A polyomino of 13 squares in the magnetic field B = 1.5

· ■ ■ ■ ■ ·
■ ■ ■ ■ ■ ■
■ ■ ■ · · ·

These unit squares have the origin at the picture's lower left corner. Bound the lowest eigenvalue λ₁ of the continuum (−i∇ − A)², with curl A = B and hard walls.

Bounds, including that on |A|, are rounded outwards (lower ones down, upper ones up). Percentages come from the printed bounds.

The flux is 1.5×13/2π = 3.10 quanta. Take A = B(−0.8y + 1.2, 0.2x − 0.5).

hull corner | A/B | squared
(5, 3) | (−1.2, 0.5) | 1.69
(1, 3) | (−1.2, −0.3) | 1.53
(0, 2) | (−0.4, −0.5) | 0.41
(0, 0) | (1.2, −0.5) | 1.69
(3, 0) | (1.2, 0.1) | 1.45
(6, 1) | (0.4, 0.7) | 0.65
(6, 2) | (−0.4, 0.7) | 0.65

So |A| ≤ 1.3B, and by the triangle inequality no √λₙ moves faster than 1.3 per unit of B. If the bound so carried for level n exceeds Ritz value n − 1, Lehmann–Goerisch restores tight lower bounds below n. Each step thus spends at least one level. At B = 0, where Lehmann–Goerisch starts the chain from Liu's bound on a higher level, 2.2317 ≤ λ₁ ≤ 2.2320. Each row carries one bound to the next field, checks it against the Ritz value below it, and encloses λ₁ there.

at the old B | new B | carried bound | Ritz | λ₁
λ₂₁ ≥ 26.74 | 0.13 | (√26.74 − 0.169)² ≥ 25.02 | λ₂₀ ≤ 24.86 | 2.234 to 2.235
λ₁₉ ≥ 24.34 | 0.19 | (√24.34 − 0.078)² ≥ 23.57 | λ₁₈ ≤ 23.42 | 2.236 to 2.238
λ₁₈ ≥ 23.21 | 0.21 | (√23.21 − 0.026)² ≥ 22.96 | λ₁₇ ≤ 22.74 | 2.237 to 2.239
λ₁₇ ≥ 22.58 | 0.37 | (√22.58 − 0.208)² ≥ 20.64 | λ₁₆ ≤ 20.48 | 2.250 to 2.252
λ₁₆ ≥ 20.40 | 0.42 | (√20.40 − 0.065)² ≥ 19.81 | λ₁₅ ≤ 19.75 | 2.256 to 2.257
λ₁₅ ≥ 19.58 | 0.47 | (√19.58 − 0.065)² ≥ 19.00 | λ₁₄ ≤ 18.94 | 2.262 to 2.264
λ₁₄ ≥ 18.75 | 0.52 | (√18.75 − 0.065)² ≥ 18.19 | λ₁₃ ≤ 18.03 | 2.269 to 2.271
λ₁₃ ≥ 17.97 | 0.71 | (√17.97 − 0.247)² ≥ 15.93 | λ₁₂ ≤ 15.77 | 2.302 to 2.303
λ₁₂ ≥ 15.69 | 0.76 | (√15.69 − 0.065)² ≥ 15.17 | λ₁₁ ≤ 15.04 | 2.312 to 2.314
λ₁₁ ≥ 15.00 | 0.89 | (√15.00 − 0.169)² ≥ 13.71 | λ₁₀ ≤ 13.64 | 2.342 to 2.343
λ₁₀ ≥ 13.58 | 1 | (√13.58 − 0.143)² ≥ 12.54 | λ₉ ≤ 12.48 | 2.371 to 2.372
λ₉ ≥ 12.42 | 1.05 | (√12.42 − 0.065)² ≥ 11.96 | λ₈ ≤ 11.87 | 2.385 to 2.387
λ₈ ≥ 11.82 | 1.17 | (√11.82 − 0.156)² ≥ 10.77 | λ₇ ≤ 10.69 | 2.422 to 2.423
λ₇ ≥ 10.63 | 1.24 | (√10.63 − 0.091)² ≥ 10.04 | λ₆ ≤ 9.943 | 2.445 to 2.447
λ₆ ≥ 9.859 | 1.49 | (√9.859 − 0.325)² ≥ 7.923 | λ₅ ≤ 7.827 | 2.538 to 2.540
λ₅ ≥ 7.795 | 1.5 | (√7.795 − 0.013)² ≥ 7.722 | λ₄ ≤ 6.935 | 2.54281 to 2.54310

After 16 steps with 1476 quintic functions (4.3 s), 2.54281 ≤ λ₁ ≤ 2.54310, a width of 0.093% of the magnetic shift, which is about 2.54310 − 2.2317 = 0.3114. Also 3.704 ≤ λ₂ ≤ 3.705 and 5.033 ≤ λ₃ ≤ 5.035. The Landau bound λ₁ ≥ B reaches 59% of λ₁, and the diamagnetic bound, which is the field-free 2.2317, reaches 88%. Uncertified, the field-free state has the position covariance C ≈ [0.563, 0.168; 0.168, 0.292], so its shift B² det C/tr C ≈ 0.358 in the best linear gauge is 1.15 times the true one.